Vibrational levels v = 0 to 8 of ²⁶Mg³⁷Cl⁺

The ¹Σ⁺ state of ²⁶Mg³⁷Cl⁺, not rotating, is modelled in cm⁻¹ on the whole line by

H = −2.165 d²/dx² + V, V = 33150y² + 600y³ + 2000y⁴ − 200y⁵ + 700y⁶, y = 1 − e⁻ˣ < 1.

Here x = 1.4(r − 2.117) for a bond length r in Å, and the reduced mass 15.258 u gives the kinetic coefficient K = 2.165. V was fitted to CCSD(T)/def2-TZVPP energies from 1.88 to 2.48 Å (rms error 0.4 cm⁻¹ about its unrounded minimum) and made to keep a single well outside that range; the rounded numbers define H.

Enclose the eigenvalues E₀ < … < E₈. Could a single Morse curve have these 9 levels? All claims are about this model, not about experiment.

Bounds, including derived ones and any figure marked "at least", are rounded outwards (lower ones down, upper ones up). Unless stated otherwise, widths and differences come from the printed numbers.

A lower bound on E₈ from a trial function needs one on E₉ first. The Morse curve M = 33500(y + 0.0008)² − 19 lies under V, since V − M ≈ 18.98 − 53.6y − 350y² + 600y³ + 2000y⁴ − 200y⁵ + 700y⁶ is never negative for y ≤ 1 (Sturm's theorem). Its levels, 539.0495(v + ½) − 2.165(v + ½)² − 19, are lower bounds by the min–max principle: E₀ ≥ 249.9, E₁ ≥ 784.7, E₂ ≥ 1315.0, E₃ ≥ 1841.1, E₄ ≥ 2362.8, E₅ ≥ 2880.2, E₆ ≥ 3393.3, E₇ ≥ 3902.0, E₈ ≥ 4406.4 and E₉ ≥ 4906.5.

As trial functions take φ_v = exp(−(123.84 − v)x − 124.25e⁻ˣ) L_v^(247.68 − 2v)(248.5e⁻ˣ), with L a Laguerre polynomial. They are the eigenfunctions of a Morse curve close to 33423(y + 0.000724)², and their mean energies ε and variances σ² are rational. Kato's inequalities, ε − σ²/(β − ε) ≤ E_v ≤ ε + σ²/(ε − α) for E_(v−1) ≤ α < ε < β ≤ E_(v+1), pass each level's best bound so far to its neighbour. Going down, the first step is 4416.0922 − 50.60/(4906.5 − 4416.0922) for E₈. Going up from E₀ ≤ 267.481, the first step is 799.4492 + 21.41/531.9682 for E₁.

v | ε | σ² | lower | upper
0 | 267.4802 | 8.673 | 267.463 | 267.481
1 | 799.4492 | 21.41 | 799.408 | 799.490
2 | 1327.5926 | 28.15 | 1327.538 | 1327.646
3 | 1851.9103 | 29.41 | 1851.853 | 1851.967
4 | 2372.4016 | 26.85 | 2372.349 | 2372.454
5 | 2889.0662 | 23.30 | 2889.020 | 2889.112
6 | 3401.9033 | 22.63 | 3401.858 | 3401.948
7 | 3910.9123 | 29.76 | 3910.853 | 3910.971
8 | 4416.0922 | 50.60 | 4415.989 | 4416.193

Lehmann's method uses all functions at once: if (H − λ)(H − 4906.5) is negative on a j-dimensional space, at least j levels lie between λ and 4906.5, and as at most 9 lie below that, E_(9−j) > λ. Take exp(−(115.84 + k)x − 124.25e⁻ˣ) for k = 0, …, N − 1, which span φ₀ to φ₈ at N = 9. With Ritz values from above, the widths for some of the levels, in parts per million of the fundamental (532.0 cm⁻¹), are as follows. The first row is the table above, and the others are taken before rounding. Only the first row's time includes optimizing the exponents.

functions | E₀ | E₁ | E₄ | E₆ | E₇ | E₈ | time
one each | 34 | 150 | 200 | 170 | 220 | 380 | 1.0 s
N = 9 | <0.001 | <0.001 | 0.18 | 18 | 39 | 150 | 8 ms
N = 13 | <0.001 | <0.001 | <0.001 | <0.001 | 0.0021 | 2.9 | 10 ms
N = 17 | <0.001 | <0.001 | <0.001 | <0.001 | <0.001 | <0.001 | 20 ms

For v = 3, 4 and 5, ε is provably below E_v (by up to 0.0037), so the mean alone would have been a false upper bound. The best of these enclosures for ²⁶Mg³⁷Cl⁺, rounded outwards, are:

v | E_v | E_v − 2E_(v−1) + E_(v−2)
0 | [267.46523, 267.46524] | –
1 | [799.43972, 799.43973] | –
2 | [1327.58890, 1327.58891] | [−3.82533, −3.82529]
3 | [1851.91129, 1851.91130] | [−3.82681, −3.82677]
4 | [2372.40534, 2372.40535] | [−3.82836, −3.82832]
5 | [2889.06939, 2889.06940] | [−3.83002, −3.82998]
6 | [3401.90171, 3401.90172] | [−3.83175, −3.83171]
7 | [3910.90047, 3910.90048] | [−3.83358, −3.83354]
8 | [4416.06375, 4416.06376] | [−3.83550, −3.83546]

A Morse spectrum has equal second differences, so these levels are not one. Extrapolating it from the lowest three gives 28E₂ − 48E₁ + 21E₀ for v = 8. That lies in [4416.15199, 4416.15296], and is too high by at least 0.088 cm⁻¹.

Gaps and ratios use the printed bounds unless stated. Intermediate decimals and uncertified values are each rounded from full precision.